Beyond T2 with three-electron density matrices: the azide ion (N₃⁻) with N–N at 1.4 Å, (8e, 8o)

The model geometry is linear, with these bond lengths in Å: N1–N2, N2–N3 1.18. From there N1–N2 and N2–N3 are set to 1.4 Å, the pieces moving rigidly. H is the Coulomb Hamiltonian of 8 electrons in the 8 natural orbitals of a ¹Ag CASSCF/cc-pVDZ solution, with 7 inner orbitals (3 ag, 2 b₁u, 1 b₂u, 1 b₃u) kept full. This finite model is defined by its integrals in double precision, and its lower bounds say nothing about the continuum.

Orbitals (D2h labels; main atomic weights):
1 (ag): σ(N–N); N2 2s 59%, N1/N3 2p 36%
2 (b₁u): σ(N–N); N1/N3 2p 57%, N2 2p 42%
3 (b₂g), 4 (b₃g): nonbonding π; N1/N3 2p 99%
5 (b₂u), 6 (b₃u): π*(N–N); N1/N3 2p 63%, N2 2p 34%
7 (ag): σ*(N–N); N1/N3 2p 62%, N2 2s 31%
8 (b₁u): σ*(N–N); N2 2p 43%, N1/N3 2p 39%

The determinant Φ with occupations |22220000⟩ lies at −163.0928 hartree. E is H's lowest singlet eigenvalue, in millihartree (mEh) from there, and −E will be called the correlation energy. How much of the gap that the two-electron conditions leave do the four three-electron conditions close, and which of them matter?

Energy bounds are rounded outwards (lower ones down, upper ones up). The gaps and percentages that follow come from the printed numbers, except the last sentence's shares, which are rounded to add up to 100%.

⟨H⟩ is linear in the one- and two-electron density matrices (the moments), so its minimum under conditions that every state obeys is a lower bound, here certified in interval arithmetic. The minimizing moments are called the optimum. With annihilators a, occupations n = a†a and their total N, ⟨B†B⟩ ≥ 0 for any linear combination B of monomials aa (D), a†a† (Q) or a†a (G). For aaa (T1) or a†aa (T2), the three-electron terms cancel in ⟨B†B + BB†⟩ ≥ 0. The moments are spin-invariant, and obey the sum rules ⟨X(N − 8)⟩ = ⟨XS_z⟩ = 0 for X = 1 or a†a.

Full CI (264 ¹Ag functions) gives a state Ψ with the leading weights |22220000⟩ 0.850, |22111100⟩ 0.034, |22202000⟩ 0.031, |22020200⟩ 0.031, |21211010⟩ 0.010, |21120110⟩ 0.010. Ψ proves E ≤ −211.290 and is numerically exact, so a lower bound's gap to that is its own slack. With two-electron moments alone:
conditions | E ≥ | gap | gap over −E | seconds
DQG | −233.8 | 22.51 | 11% | 0.2
DQG+T1 | −223.37 | 12.08 | 5.7% | 0.4
DQG+T1+T2 | −214.07 | 2.78 | 1.3% | 1.2

T1 and T2 each ask only that a sum of two squares be positive. With three-electron moments as further unknowns, each square can be held positive alone: ⟨B†B⟩ ≥ 0 for B of type aaa (D3) and a†a†a† (Q3), which add up to T1, and a†aa (E3) and a†a†a (F3), which add up to T2. The sum rules, now also with X = a†a†aa, tie the 56 electron triples to the 28 pairs. The unknowns grow from 202 to 2,326, and the new conditions are matrices of these sizes, by spatial symmetry.
operators | ag | b₁g | b₂g | b₃g | au | b₁u | b₂u | b₃u
D3, Q3, spin 1/2 | 26 | 16 | 21 | 21 | 16 | 26 | 21 | 21
D3, Q3, spin 3/2 | 6 | 8 | 7 | 7 | 8 | 6 | 7 | 7
E3, F3, spin 1/2 | 80 | 48 | 64 | 64 | 48 | 80 | 64 | 64
E3, F3, spin 3/2 | 32 | 24 | 28 | 28 | 24 | 32 | 28 | 28

Each line below adds some of them to DQG+T1+T2. An eigenvalue is the least value of a condition's mean square over B with coefficients of norm 1, and the last column has those below −10⁻⁵ of the conditions left out, at the optimum found. That optimum is uncertified. Its three-electron moments do not enter ⟨H⟩ and need not be unique, so one violated inequality can sometimes be mended at no cost, even where the whole condition cannot.
added | E ≥ | gap over −E | share of the DQG+T1+T2 gap closed | seconds | eigenvalues
D3 and Q3 | −214.07 | 1.3% | 0% | 15 | E3 −0.028, F3 −0.029
E3 | −212.075 | 0.37% | 72% | 16 | D3 −0.00012, Q3 −0.00073, F3 −0.0014
F3 | −212.066 | 0.37% | 72% | 17 | D3 −0.00073, Q3 −0.00016, E3 −0.0014
E3 and F3 | −211.743 | 0.21% | 84% | 19 | D3 −0.00005, Q3 −0.00002
all four | −211.741 | 0.21% | 84% | 21 | –

With D3 and Q3, the optimum violates F3, for example on orbitals 2 [σ(N–N)], 3, 4 [nonbonding π], 5 [π*(N–N)] and 7 [σ*(N–N)]. Take B₁ = a†₃↑a†₅↑a₂↓ and B₂ = a†₃↑a†₄↑a₇↓.
rounded mean of | Ψ | optimum
B₁†B₁ = n₂↓(1−n₃↑)(1−n₅↑) = n₂↓ − n₂↓n₃↑ − n₂↓n₅↑ + n₂↓n₃↑n₅↑ | 0.04590 | 0.04830
B₂†B₂ = (1−n₃↑)(1−n₄↑)n₇↓ | 0.00191 | −0.00002
B₁†B₂ = (1−n₃↑)a†₂↓a†₄↑a₇↓a₅↑ | 0.00819 | 0.00347
The last column's −0.00002 for B₂ is already impossible, and the cross term makes it worse. For B = B₁ − 9B₂, ⟨B†B⟩ = 0.04830 − 81×0.00002 − 18×0.00347 = −0.01578, against 0.05319 in Ψ. T2 lets this pass, because the optimum's ⟨BB†⟩ is about 69, which makes up for it. Imposing this 2×2 block alone gains next to nothing.

With E3, the optimum violates F3, for example on orbitals 1 [σ(N–N)] and 5, 6 [π*(N–N)]. Take B₁ = a†₁↓a†₅↑a₅↓ and B₂ = a†₁↓a†₆↑a₆↓.
rounded mean of | Ψ | optimum
B₁†B₁ = (1−n₁↓)(1−n₅↑)n₅↓ = n₅↓ − n₁↓n₅↓ − n₅↑n₅↓ + n₁↓n₅↑n₅↓ | 0.00029 | 0.00011
B₂†B₂ = (1−n₁↓)(1−n₆↑)n₆↓ | 0.00029 | 0.00011
B₁†B₂ = (1−n₁↓)a†₅↓a†₆↑a₆↓a₅↑ | −0.00009 | −0.00026
In the last column the cross term's size exceeds the Cauchy–Schwarz limit √(0.00011×0.00011) = 0.00011. For B = B₁ + B₂, ⟨B†B⟩ = 0.00011 + 0.00011 − 2×0.00026 = −0.00030, against 0.00040 in Ψ. T2 lets this pass, because the optimum's ⟨BB†⟩ is about 0.028, which makes up for it. Imposing this 2×2 block alone gives E ≥ −212.072, closing 0.4% of the gap of that rung.

With F3, the optimum violates E3, for example on orbitals 1, 2 [σ(N–N)], 6 [π*(N–N)] and 7, 8 [σ*(N–N)]. Take B₁ = a†₆↓a₂↑a₁↑, B₂ = a†₆↓a₈↑a₇↑ and B₃ = a†₇↓a₈↑a₆↑.
rounded mean of | Ψ | optimum
B₁†B₁ = n₁↑n₂↑(1−n₆↓) = n₁↑n₂↑ − n₁↑n₂↑n₆↓ | 0.90959 | 0.90836
B₂†B₂ = (1−n₆↓)n₇↑n₈↑ | 0.00083 | 0.00076
B₃†B₃ = n₆↑(1−n₇↓)n₈↑ | 0.00041 | 0.00033
B₁†B₂ = (1−n₆↓)a†₁↑a†₂↑a₈↑a₇↑ | 0.02599 | 0.02634
B₁†B₃ = a†₁↑a†₂↑a₆↓a†₇↓a₈↑a₆↑ = a†₁↑a†₂↑a†₇↓a₈↑a₆↓a₆↑ | 0.00001 | 0.00004
B₂†B₃ = −n₈↑a†₇↑a†₇↓a₆↓a₆↑ | −0.00003 | 0.00022
For B = B₁ − 28B₂ + 14B₃, the last column gives ⟨B†B⟩ = 0.90836 + 784×0.00076 + 196×0.00033 − 56×0.02634 + 28×0.00004 − 784×0.00022 = −0.07752, against 0.20903 in Ψ. T2 lets this pass, because the optimum's ⟨BB†⟩ is about 53, which makes up for it. Imposing this 3×3 block alone gains next to nothing.

The optima can be compared with Ψ. In this selection, n with no arrow counts both spins, and S is an orbital's spin.
rounded mean of | Ψ | all four | DQG+T1+T2 | DQG
n₁ | 1.985 | 1.985 | 1.984 | 1.974
n₂ | 1.949 | 1.948 | 1.948 | 1.943
n₃, n₄ | 1.868 | 1.867 | 1.863 | 1.850
n₅, n₆ | 0.132 | 0.134 | 0.138 | 0.149
n₇ | 0.048 | 0.049 | 0.049 | 0.060
n₈ | 0.017 | 0.017 | 0.018 | 0.025
a†₆↑a†₆↓a₃↓a₃↑ | −0.185 | −0.186 | −0.188 | −0.201
a†₇↑a†₇↓a₂↓a₂↑ | −0.067 | −0.067 | −0.068 | −0.077
a†₈↑a†₈↓a₂↓a₂↑ | −0.059 | −0.059 | −0.059 | −0.069
S₃·S₆ | −0.029 | −0.029 | −0.027 | −0.031
S₂·S₇ | −0.016 | −0.016 | −0.015 | −0.018

So −211.741 ≤ E ≤ −211.290. The three-electron conditions divide the gap by about 2.78/0.451 = 6.2, for 18 times the run time. What is left is the sum of the certificate's squares in Ψ. In the one found, before rounding, E3 holds 58%, F3 holds 41% and the others 1%.